Choosing moments to bound the energy of an eight-site piece of the triangular lattice in the Hubbard model

The sites, with one orbital each, lie on a triangular grid:

 1   2   3
       4   5   6
     7   8

The 11 nearest-neighbour bonds are 1–2–3–4–5–6, 7–8, 2–4, 3–5, 4–7, 4–8 and 5–8. The Hamiltonian is H = −t Σ hᵢⱼ + Σ εᵢnᵢ + U Σ nᵢ↑nᵢ↓, where hᵢⱼ = Σσ (c†ᵢσ cⱼσ + h.c.) hops along a bond. Here t = 1 and U = 4, so energies are in units of t. The site energy εᵢ is 1 on site 2, and 0 elsewhere.

E₀ is the lowest energy of this finite lattice model with eight electrons. Which of 10 families of constraints raise a lower bound on it most cheaply?

Bounds are rounded outwards (lower ones down, upper ones up), and in the table of candidates, shares between 1.5% and 2% are rounded down. Unless stated otherwise, gaps and percentages come from the printed numbers.

The one-electron levels are −3.234, −1, −0.794, −0.104, 0.675, 1.385, 1.688 and 2.383, so eight free electrons close a shell below a gap of 0.779, at a total of −10.26. With the interaction, the best determinant found, with Sᶻ = 1, gives E₀ ≤ −3.1231, and a Lanczos vector of spin 0 over 4900 determinants gives E₀ ≤ −4.0474. Their difference, 0.9243, serves as the correlation energy.

A ground state makes the matrix ⟨A†B⟩ positive semidefinite for A, B in any list of operators, and has ⟨A†(Σnᵢ − 8)⟩ = 0, so the least ⟨H⟩ under these conditions is a lower bound. The first list has 1, cᵢσ, nᵢ, nᵢ↑nᵢ↓, cᵢ↑cᵢ↓, the spins Sᵢ and their adjoints. Averaging over spin rotations leaves 212 unknown moments, and the bound is −9.5509. No state has the optimal moments found. They make site 2 empty, single and double with probabilities p₀ = 0.000, p₁ = 1.000 and p₂ = 0.000, for which Cauchy–Schwarz limits √(⟨h₁₂⟩² + ⟨h₂₃⟩² + ⟨h₂₄⟩²) to √(8p₁)(√p₀ + √p₂) = 0.00, yet they have √(1.683² + 0.605² + 0.655²) = 1.90.

At site 2 the equations of motion are
  [c₂↑, H] = c₂↑ − c₁↑ − c₃↑ − c₄↑ + 4n₂↓c₂↑,
  [n₂↓c₂↑, H] = 5n₂↓c₂↑ − (n₂↓c₁↑ − S⁻₂c₁↓ + c†₁↓c₂↑c₂↓) − (n₂↓c₃↑ − S⁻₂c₃↓ + c†₃↓c₂↑c₂↓) − (n₂↓c₄↑ − S⁻₂c₄↓ + c†₄↓c₂↑c₂↓).
They suggest some of these 10 candidates, each taken together with adjoints, spin-rotated images and i ↔ j:
- Hubbard operators: nᵢ↓cᵢ↑ on the 8 sites
- bond hops: c†ᵢσ cⱼσ′ on the 11 bonds
- bond pairs: cᵢσ cⱼσ′ on the 11 bonds
- spin-dressed electrons: Sᶻᵢcⱼ↑ + S⁻ᵢcⱼ↓ on the 11 bonds
- pair-dressed holes: c†ⱼ↓cᵢ↑cᵢ↓ on the 11 bonds
- assisted hops: Σσ (nᵢ,−σ − ½)c†ᵢσ cⱼσ on the 11 bonds
- spin-dressed Hubbard operators: Sᶻᵢ(nⱼ↓ − ½)cⱼ↑ + S⁻ᵢ(nⱼ↑ − ½)cⱼ↓ on the 11 bonds
- distant spin dressings: Sᶻᵢcₖ↑ + S⁻ᵢcₖ↓ on the 11 pairs i, k two bonds apart
- distant charge dressings: nᵢcₖ↑ on the 11 pairs i, k two bonds apart
- two-site density matrices: ρ ⪰ 0 on the 11 bonds

Each round tries every candidate left. The table gives the share of the remaining gap that it closes, and in brackets the moments that it adds. Of those that close at least 2% and a third of the round's largest share, the best per added moment is kept. A row ends when its family is kept, and too large means over 3500 moments. We stop after six rounds. Figures for sets whose bounds aren't printed use unrounded values.

candidate | round 1 | round 2 | round 3 | round 4 | round 5 | round 6
Hubbard operators | 78% (84) | 66% (51)
bond hops | 78% (384) | 68% (362) | 23% (362) | 7% (296) | 1% (237) | 3% (237)
bond pairs | 51% (198) | 34% (176) | 1% (176) | 0% (150) | 0% (150) | 0% (150)
spin-dressed electrons | 0% (359) | 33% (326) | 64% (434)
pair-dressed holes | 43% (322) | 11% (300) | 11% (432) | 14% (654) | 16% (860) | too large
assisted hops | 50% (776) | 27% (743) | 4% (732) | 0.1% (708) | 0.1% (708) | 0.4% (628)
spin-dressed Hubbard operators | 0% (415) | 9% (382) | 28% (434) | 30% (610) | 32% (954)
distant spin dressings | 0% (364) | 12% (364) | 18% (451) | 39% (738)
distant charge dressings | 12% (356) | 6% (356) | 1.9% (443) | 2% (792) | 2% (943) | too large
two-site density matrices | 38% (33)

round | added | moments | largest block | seconds for the kept set | E₀ ≥ | gap/correlation energy
1 | two-site density matrices | 245 | 16 | 0.1 | −7.4573 | 369%
2 | Hubbard operators | 296 | 16 | 0.1 | −5.2141 | 126%
3 | spin-dressed electrons | 730 | 38 | 0.6 | −4.4727 | 46%
4 | distant spin dressings | 1468 | 60 | 2.1 | −4.3049 | 28%
5 | spin-dressed Hubbard operators | 2422 | 82 | 5.9 | −4.2235 | 19%
6 | bond hops | 2659 | 82 | 8.8 | −4.2188 | 19%

The spin-dressed electrons work together with the two-site density matrices: they raise the bound by under 0.001 in round 1, but by 1.133 in round 2. Once the Hubbard operators are in, the gain from bond hops falls from 2.314 to 0.273. Leaving one family out of the final set multiplies its gap by 1.05 (two-site density matrices), 3.8 (Hubbard operators), 3.2 (spin-dressed electrons), 1.68 (distant spin dressings), 1.49 (spin-dressed Hubbard operators) and 1.03 (bond hops).

Here are some uncertified moments of the optima found, beside the trial state's. Some spin correlations are left out.

moment | round 1 | round 2 | round 6 | trial state
⟨n₁⟩ | 1.053 | 1.051 | 1.099 | 1.134
⟨n₂⟩ | 0.953 | 0.927 | 0.929 | 0.950
⟨n₃⟩ | 1.005 | 1.024 | 1.006 | 1.004
⟨n₄⟩ | 0.977 | 0.964 | 0.932 | 0.932
⟨n₅⟩ | 0.996 | 1.010 | 1.028 | 1.027
⟨n₁↑n₁↓⟩ | 0.096 | 0.087 | 0.140 | 0.173
⟨n₂↑n₂↓⟩ | 0.047 | 0.080 | 0.092 | 0.097
⟨n₃↑n₃↓⟩ | 0.060 | 0.097 | 0.124 | 0.129
⟨n₄↑n₄↓⟩ | 0.054 | 0.096 | 0.116 | 0.118
⟨n₅↑n₅↓⟩ | 0.045 | 0.119 | 0.147 | 0.145
⟨h₁₂⟩ | 1.333 | 1.155 | 1.270 | 1.380
⟨h₂₃⟩ | 0.804 | 0.820 | 0.612 | 0.477
⟨h₂₄⟩ | 0.903 | 0.720 | 0.638 | 0.571
⟨h₃₄⟩ | 0.965 | 0.793 | 1.001 | 1.201
⟨h₃₅⟩ | 0.907 | 0.707 | 0.675 | 0.611
⟨S₁·S₂⟩ | – | – | −0.453 | −0.502
⟨S₂·S₃⟩ | – | – | −0.075 | −0.013
⟨S₂·S₄⟩ | – | – | −0.085 | −0.067
⟨S₃·S₄⟩ | – | – | −0.265 | −0.354

The mean occupations per one-electron orbital, each rounded on its own, are:

level | round 1 | round 2 | round 6 | trial state
−3.234 | 1.982 | 1.960 | 1.902 | 1.888
−1.000 | 1.897 | 1.812 | 1.766 | 1.754
−0.794 | 1.723 | 1.705 | 1.734 | 1.732
−0.104 | 1.890 | 1.216 | 1.408 | 1.572
0.675 | 0.369 | 0.617 | 0.504 | 0.345
1.385 | 0.055 | 0.328 | 0.268 | 0.246
1.688 | 0.046 | 0.205 | 0.215 | 0.207
2.383 | 0.038 | 0.156 | 0.205 | 0.256

With the multipliers checked in interval arithmetic, the families kept give −4.2188 ≤ E₀ ≤ −4.0474. For other values of U, here is the bracket with the first list and Hubbard operators, and the share of it that one more family closes.

U | −8 | −2 | 1 | 2 | 8 | 16
E₀ ≤ | −35.014 | −15.195 | −8.248 | −6.543 | −1.785 | −0.447
E₀ ≥ | −35.806 | −15.448 | −8.375 | −7.031 | −3.248 | −1.515
bond hops | 9% | 3% | 9% | 16% | 18% | 17%
bond pairs | 0% | 0% | 0% | <0.1% | 1% | 1%
spin-dressed electrons | 18% | 38% | 65% | 67% | 68% | 75%
pair-dressed holes | 28% | 25% | 20% | 16% | 6% | 4%
assisted hops | 11% | 1% | 0.3% | 2% | 10% | 20%
spin-dressed Hubbard operators | 18% | 25% | 20% | 22% | 34% | 64%
distant spin dressings | 3% | 17% | 31% | 24% | 13% | 9%
distant charge dressings | 7% | 14% | 13% | 5% | 1% | 0.1%
two-site density matrices | 3% | 3% | 1% | 4% | 2% | 6%